Stretching zero-point energy of trifluoroacetonitrile

Consider the 5 bonds of trifluoroacetonitrile (SMILES N#CC(F)(F)F), leaving out all other motion: 1, 2 and 3 are C–F (1.332 Å, a = 2.11 Å⁻¹); 4 is C–C (1.489 Å, a = 1.82 Å⁻¹); 5 is C–N (1.155 Å, a = 2.15 Å⁻¹). With Δrᵢ a bond's extension and aᵢ its Morse parameter, let xᵢ = aᵢΔrᵢ ∈ ℝ, pᵢ = −i∂/∂xᵢ and yᵢ = 1 − exp(−xᵢ). Wilson's kinetic matrix and B3LYP/def2-SVP force constants, rounded and without couplings under 0.4%, give symmetric matrices g and f. In cm⁻¹, H = p·gp + y·fy, with

p·gp = 10.2(p₁² + p₂² + p₃²) + 9.31p₄² + 12.1p₅² − 4(p₁p₂ + p₁p₃ + p₂p₃) − 3.7(p₁p₄ + p₂p₄ + p₃p₄) − 11p₄p₅,
y·fy = 37800(y₁² + y₂² + y₃²) + 38400y₄² + 111000y₅² + 9400(y₁y₂ + y₁y₃ + y₂y₃) + 7500(y₁y₄ + y₂y₄ + y₃y₄) − 1600y₄y₅.

Bound its lowest eigenvalue E. All claims are about this model, not about experiment.

Bounds, including any figure marked "at least", are rounded outwards (lower ones down, upper ones up); within lower bounds, ε and d·η/2 are rounded up, while the full N is shrunk slightly. The percentages below come from the printed numbers.

Uncoupled, each bond would be a Morse oscillator with energy √(gᵢᵢfᵢᵢ) − gᵢᵢ/4, in all 3·618.385 + 595.589 + 1155.897 = 3606.641. Since |2gᵢⱼpᵢpⱼ| ≤ ε(gᵢᵢpᵢ² + gⱼⱼpⱼ²) for ε = |gᵢⱼ|/√(gᵢᵢgⱼⱼ), and likewise for f, paying for the cross terms leaves the shares (0.416, 0.416, 0.416, −0.089, 0.481) of the gᵢᵢ and (0.651, 0.651, 0.651, 0.69, 0.987) of the fᵢᵢ. With a share that is negative, this way of separating the bonds gives no useful bound.

Completing a square with any vector field F(x) gives p·gp ≥ div F − F·g⁻¹F. Take F = N(y − η) for a matrix N with diagonal d, so that div F = Σdᵢ(1 − yᵢ), and put η = f⁻¹d/2. What remains is a quadratic form, and

E ≥ tr N − d·η/2 whenever f − Nᵀg⁻¹N ⪰ 0.

For N = diag(423.9, 423.9, 423.9, 229.4, 755.5) that matrix has the pivots 15200, 14600, 13600, 27000, 20.6, and E ≥ 2256.6 − 4.27. The choice N = √(gf) makes the matrix vanish. Its trace is half the sum of the harmonic frequencies 779.7, 1167.1, 1270.9, 1270.9, 2423.1, which before their rounding is at least 3455.89. It has d = (594.73, 594.73, 594.73, 532.62, 1139.08) and η = (0.00588, 0.00588, 0.00588, 0.00532, 0.00517), whose unrounded values give d·η/2 ≤ 9.61. A rounded version that passes the test exactly is N = [594.72, −40.74, −40.74, −46.92, −9.63; −40.74, 594.72, −40.74, −46.92, −9.63; −40.74, −40.74, 594.72, −46.92, −9.63; −56.14, −56.14, −56.14, 532.62, −370.62; −17.02, −17.02, −17.02, −133.56, 1139.07], which gives 3446.24.

From above, take the product of exp(−bᵢ(1 − mᵢ)xᵢ + bᵢyᵢ), with b = (60.88, 60.88, 60.88, 64.22, 95.78) and means ⟨y⟩ = m = (0.00609, 0.00609, 0.00609, 0.00611, 0.00526). Its energy is 1799.33 (kinetic) + 1799.22 (variances) + 10.54 (m·fm). Ritz's method multiplies it by polynomials in y. Each distance below is to the best opposite bound, 3446.28 or 3446.78, relative to the anharmonic correction 9.61.

method | bound | distance | time
N diagonal | ≥ 2252.33 | 12400% | 30 ms
N on bonds that meet (19 entries) | ≥ 3419.3 | 286% | 50 ms
N full (25 entries) | ≥ 3446.28 | 5.2% | 10 ms
degree 0 (1 function) | ≤ 3609.1 | 1690% | 30 ms
degree 2 (21 functions) | ≤ 3468.5 | 231% | 40 ms
degree 4 (126 functions) | ≤ 3450.2 | 41% | 50 ms
degree 6 (462 functions) | ≤ 3447.4 | 12% | 50 ms
degree 8 (1287 functions) | ≤ 3446.88 | 6.2% | 90 ms
degree 12 (6188 functions) | ≤ 3446.78 | 5.2% | 300 ms

So 3446.28 ≤ E ≤ 3446.78 for trifluoroacetonitrile, and the uncoupled value is too high by at least 150.

Forcing some entries of N to zero, and maximizing its trace again, shows what the 4 kinds of pair with the largest |NᵢⱼNⱼᵢ| are worth; the loss is the fall in the lower bound. Couplings are relative to the geometric mean of the diagonal, and the correlation of the y's is the Ritz state's.

pairs | bonds | in g | in f | correlation | loss
(4,5) | C–C, C–N | −0.518 | −0.012 | −0.265 | 450
(1,4) (2,4) (3,4) | C–F, C–C | −0.190 | 0.098 | −0.150 | 160
(1,2) (1,3) (2,3) | C–F, C–F | −0.196 | 0.124 | −0.155 | 210
(1,5) (2,5) (3,5) | C–F, C–N | 0 | 0 | −0.008 | 27

Gaps and ratios use the printed bounds unless stated. Intermediate decimals and uncertified values are each rounded from full precision. The final lower bound is that of the full N, kept to eight decimals. The rounded N that is printed proves less.